Free energy of the four-state Potts antiferromagnet on the kagome lattice

The infinite kagome lattice has sites A, B and C in each cell (x,y). The bonds are A–B, A–B(−1,0), A–C, A–C(0,−1), B–C, B–C(1,−1) and their translates, where a bare letter means cell 0. Each site has one of the colours a, b, c, d, and δᵢⱼ is 1 for equal colours and 0 otherwise. The Boltzmann weight has a factor (1/5)^δᵢⱼ for each bond. Z sums these weights on a box of N sites with free boundaries. Bound p = lim (ln Z)/N, which is −βf per site.

Bounds are rounded outwards (lower ones down, upper ones up). Gaps and percentages come from the printed numbers.

The best product state found is uniform. By Gibbs–Bogoliubov, p is at least any state's entropy plus its mean log weight, here ln 4 + (1/2) ln(1/5), so p ≥ 0.5815.

Order the sites by y, then x, then letter, and write the weight as a product of one factor W per site, which depends on that site and on a few earlier ones, its shield. Summing over the last site turns its W into a number R(shield), and so on backwards, so each site multiplies Z by between min R and max R. Moving a positive factor from some sites in one W to their translates in another leaves p unchanged, and can make R more even. Each site is numbered 0, and its shield 1, 2, … is the first k of its list.
A: B(−1,0), C(0,−1), C(1,−1), C(−1,0), C(2,−1), C(−2,0), C(3,−1)
B: A, C(1,−1), C(2,−1), C(−1,0), C(3,−1), C(−2,0), C(4,−1)
C: B, A, C(−1,0), C(2,−1), C(−2,0), C(1,−1), C(3,−1)
Shield states are listed up to permuting the colours.

With nothing moved, only the sites that interact with site 0 matter.
A: W = (1/5)^(δ₀₁ + δ₀₂), so R(aa) = 1/25 + 3 = 76/25, R(ab) = 2×1/5 + 2 = 12/5.
B: W = (1/5)^(δ₀₁ + δ₀₂), so R(aa) = 1/25 + 3 = 76/25, R(ab) = 2×1/5 + 2 = 12/5.
C: W = (1/5)^(δ₀₁ + δ₀₂), so R(aa) = 1/25 + 3 = 76/25, R(ab) = 2×1/5 + 2 = 12/5.
Hence 12/5 × 12/5 × 12/5 ≤ e^(3p) ≤ 76/25 × 76/25 × 76/25, and 0.875 ≤ p ≤ 1.112.

At k = 2, move factors from 1,2 of A to 0,2 of B and 1,2 of C to 0,1 of B.
A: W = (1/5)^(δ₀₁ + δ₀₂) · (11/14)^δ₁₂, so R(aa) = 11/350 + 3×11/14 = 418/175, R(ab) = 2×1/5 + 2 = 12/5.
B: W = (1/5)^(δ₀₁ + δ₀₂) · (14/11)^(δ₀₁ + δ₀₂), so R(aa) = 0.065 + 3 = 3.065, R(ab) = 2×0.2545 + 2 = 2.509.
C: W = (1/5)^(δ₀₁ + δ₀₂) · (11/14)^δ₁₂, so R(aa) = 11/350 + 3×11/14 = 418/175, R(ab) = 2×1/5 + 2 = 12/5.
Hence, rounding outwards, 418/175 × 2.509 × 418/175 ≤ e^(3p) ≤ 12/5 × 3.065 × 12/5, and 0.887 ≤ p ≤ 0.957.

At k = 3, move factors from 1,2 of A to 0,2 of B; 1,3 of A to 0,3 of B; 2,3 of A to 3,0 of C; 1,2 of B to 0,3 of A; 2,3 of B to 3,0 of C and 1,2 of C to 0,1 of B.
A: W = (1/5)^(δ₀₁ + δ₀₂) · (40/51)^δ₁₂ · (47/45)^(δ₁₃ + δ₂₃) · (23/19)^δ₀₃, so R(aaa) = 0.0414 + 3×0.8556 ≈ 2.608, R(aab) = 0.0314 + 0.9494 + 2×0.7843 ≈ 2.549, R(aba) = R(abb) = 0.2529 + 0.2089 + 2×1.0444 ≈ 2.551, R(abc) = 2×0.200 + 1.211 + 1 = 2.611.
B: W = (1/5)^(δ₀₁ + δ₀₂) · (51/40)^δ₀₂ · (45/47)^δ₀₃ · (19/23)^δ₁₂ · (76/77)^δ₂₃ · (33/26)^δ₀₁, so R(aaa) = 0.0505 + 3×0.8154 ≈ 2.497, R(aab) = 0.0535 + 0.7909 + 2×0.8261 ≈ 2.497, R(aba) = 0.243 + 0.255 + 2 = 2.498, R(abb) = 0.251 + 0.241 + 2×0.987 = 2.466, R(abc) = 0.254 + 0.255 + 0.957 + 1 = 2.466.
C: W = (1/5)^(δ₀₁ + δ₀₂) · (45/47)^δ₀₃ · (77/76)^δ₀₃ · (26/33)^δ₁₂, so R(aaa) = 0.0306 + 3×0.7879 ≈ 2.394, R(aab) = 0.032 + 0.764 + 2×0.788 = 2.372, R(aba) = R(abb) = 0.194 + 0.200 + 2 = 2.394, R(abc) = 2×0.200 + 0.970 + 1 = 2.370.
Hence, rounding outwards, 2.549 × 2.465 × 2.370 ≤ e^(3p) ≤ 2.611 × 2.499 × 2.395, and 0.900 ≤ p ≤ 0.917.

Next, arbitrary moved factors are optimized for each side separately, the lower one by a local search. The upper bound is then the Markov entropy decomposition, which replaces the entropy per site by that of a site given its shield. Gaps are relative to Δ = p − 0.5816, the gain over uniformly random states, which is 0.327 at the midpoint of the best bounds.
k | shield states | p ≥ | p ≤ | gap/Δ | time
2 | 6 | 0.889 | 0.957 | 21% | 0.06 s
3 | 15 | 0.9041 | 0.9137 | 2.9% | 0.06 s
4 | 45 | 0.9058 | 0.9117 | 1.8% | 0.09 s
5 | 153 | 0.9070 | 0.9090 | 0.61% | 0.1 s
6 | 561 | 0.90796 | 0.90840 | 0.13% | 0.3 s
7 | 2,145 | 0.908091 | 0.908190 | 0.030% | 3 s

Adding C(1,−1) for A, C(2,−1) for B and C(−1,0) for C at k = 3 divides the gap by 7.1, while adding C(−1,0) for A, C(−1,0) for B and C(2,−1) for C at k = 4 removes 39% of it. The Bethe approximation, 0.9400, lies 9.7% of Δ above the best upper bound. At k = 6, the upper bound is 1.112 with nothing moved, no better with one-site factors, 0.91098 with pairs, 0.90847 with triples and 0.90840 with four-site factors, as with all factors.

The local distribution that attains the k = 7 upper bound has, uncertified, ⟨δᵢⱼ⟩ = 0.078, against 0.250 in the product state. With the weight (1/5)^(δᵢⱼ) changed to w^(δᵢⱼ), w = 10/51 gives p ≤ 0.905139 and w = 51/250 gives p ≤ 0.911290. As p is convex in ln w, with slope 2⟨δᵢⱼ⟩, chords to p ≥ 0.908091 prove 0.0745 ≤ ⟨δᵢⱼ⟩ ≤ 0.0808, averaged over bonds. For the entropy s = p − 2⟨δᵢⱼ⟩ ln(1/5) that means 1.147 ≤ s ≤ 1.169, out of ln 4 = 1.386.